Sharing out the kinetic energy in He₂H₃⁶⁺ as a piece of the face-centred cubic lattice

Nuclei 1–5, of charges 2, 1, 1, 1, 2, are fixed at (0,0,1), (1,1,1), (2,1,0), (3,1,1) and (4,2,1), in units of 0.5/√2. An electron in ℝ³, at distances r₁, …, r₅ from them, has H = −½Δ − 2/r₁ − 1/r₂ − 1/r₃ − 1/r₄ − 2/r₅ in atomic units. How well do fragments of fewer than 5 nuclei bound its ground energy E from below?

Bounds are rounded outwards (lower ones down, upper ones up). Gaps, and the percentages of them closed, come from the printed bounds.

The point group C₂ makes the sites within {1,5} and {2,4} equivalent. The distances are
site | to 1 | to 2 | to 3 | to 4 | to 5
1 | 0 | 0.5 | 0.866 | 1.12 | 1.58
2 | 0.5 | 0 | 0.5 | 0.707 | 1.12
3 | 0.866 | 0.5 | 0 | 0.5 | 0.866

If H is an average of Hamiltonians with charges on fewer sites, E is at least the average of their ground energies, since H's ground state is a trial state for each of these fragments. If each fragment's weight is shared among its images under C₂, it's enough to match the total charges 4 on {1,5}, 2 on {2,4} and 1 on {3}. Single atoms do best with charge 7 each and the weights 4/7, 2/7 and 1/7, which gives E ≥ −24.5. For more sites, a search with linear programs picks weights, and charges in steps of 0.5. Pairs are certified in spheroidal coordinates, larger fragments by Birman–Schwinger.

With nearest-neighbour pairs:
−½Δ − 5/r₁ − 2/r₂ (sites 0.5 apart) ≥ −16.62, weight 4/5
−½Δ − 2/r₂ − 5/r₃ (sites 0.5 apart) ≥ −16.62, weight 1/5
The charges add up: (4/5)(5) = 4 on {1,5}; (4/5)(2) + (1/5)(2) = 2 on {2,4}; (1/5)(5) = 1 on {3}. So E ≥ −(4/5)(16.62) − (1/5)(16.62) ≥ −16.62.

With all pairs:
−½Δ − 3.5/r₁ − 3.5/r₃ (sites 0.866 apart) ≥ −11.11, weight 2/7
−½Δ − 3.5/r₁ − 3.5/r₄ (sites 1.12 apart) ≥ −9.85, weight 4/7
−½Δ − 3.5/r₁ − 3.5/r₅ (sites 1.58 apart) ≥ −8.55, weight 1/7
The charges add up: (2/7)(3.5) + (4/7)(3.5) + (1/7)(7) = 4 on {1,5}; (4/7)(3.5) = 2 on {2,4}; (2/7)(3.5) = 1 on {3}. So E ≥ −(2/7)(11.11) − (4/7)(9.85) − (1/7)(8.55) ≥ −10.03.

With triples:
−½Δ − 2/r₁ − 1.5/r₂ − 2.5/r₄ (sites 0.5, 1.12, 0.707 apart) ≥ −7.94, weight 1/2
−½Δ − 3/r₁ − 2/r₃ − 3/r₅ (sites 0.866, 1.58, 0.866 apart) ≥ −9.64, weight 1/2
The charges add up: (1/2)(2) + (1/2)(6) = 4 on {1,5}; (1/2)(4) = 2 on {2,4}; (1/2)(2) = 1 on {3}. So E ≥ −(1/2)(7.94) − (1/2)(9.64) ≥ −8.79.

With quadruples:
−½Δ − 1.5/r₁ − 1.5/r₂ − 1.5/r₃ − 2.5/r₅ (sites 0.5, 0.866, 1.58, 0.5, 1.12, 0.866 apart) ≥ −8.50, weight 1/3
−½Δ − 2/r₁ − 1/r₂ − 1.5/r₃ − 2.5/r₅ ≥ −8.22, weight 1/3
−½Δ − 1.5/r₁ − 1.5/r₂ − 1.5/r₄ − 1.5/r₅ (sites 0.5, 1.12, 1.58, 0.707, 1.12, 0.5 apart) ≥ −7.05, weight 1/6
−½Δ − 2/r₁ − 2/r₂ − 2/r₄ − 2/r₅ ≥ −10.51, weight 1/6
The charges add up: (1/3)(4) + (1/3)(4.5) + (1/6)(3) + (1/6)(4) = 4 on {1,5}; (1/3)(1.5) + (1/3)(1) + (1/6)(3) + (1/6)(4) = 2 on {2,4}; (1/3)(1.5) + (1/3)(1.5) = 1 on {3}. So E ≥ −(1/3)(8.50) − (1/3)(8.22) − (1/6)(7.05) − (1/6)(10.51) ≥ −8.50.

All 5 nuclei together, with 11 Sturmian shells each, give −8.336 ≤ E ≤ −8.324 in 1.9 s. Gaps are measured from −8.324.
fragments | site sets tried | lower | gap/(−E) | previous gap closed | added time
atoms | 3 | −24.5 | 194% | – | –
nearest-neighbour pairs | 2 | −16.62 | 100% | 49% | 0.4 s
all pairs | 6 | −10.03 | 20% | 79% | 0.4 s
triples | 6 | −8.79 | 5.6% | 73% | 10 s
quadruples | 3 | −8.50 | 2.1% | 62% | 16 s

By weight, the chosen pairs are 1.11 apart, against 0.826 over all 10 pairs. Searching again without one pair and its equivalents takes −10.03 to −11.11 for {1,5}, −10.47 for {1,3} and −10.34 for {1,4}. The pair bound lets each fragment choose its own state, with these uncertified moments:
state | ⟨−½Δ⟩ | ⟨1/r⟩ at 1,5 | ⟨1/r⟩ at 2,4 | ⟨1/r⟩ at 3
{1,3}, charges 3.5, 3.5 | 5.79 | 2.41 | – | 2.41
{1,4}, charges 3.5, 3.5 | 5.38 | 2.18 | 2.18 | –
{1,5}, charges 3.5, 3.5 | 5.51 | 2.01 | – | –
all 5 | 3.0 | 1.42 | 1.88 | 1.88
On average they pay 5.52 of kinetic energy for 15.6 of attraction, where the real state pays 3.0 for 11.3.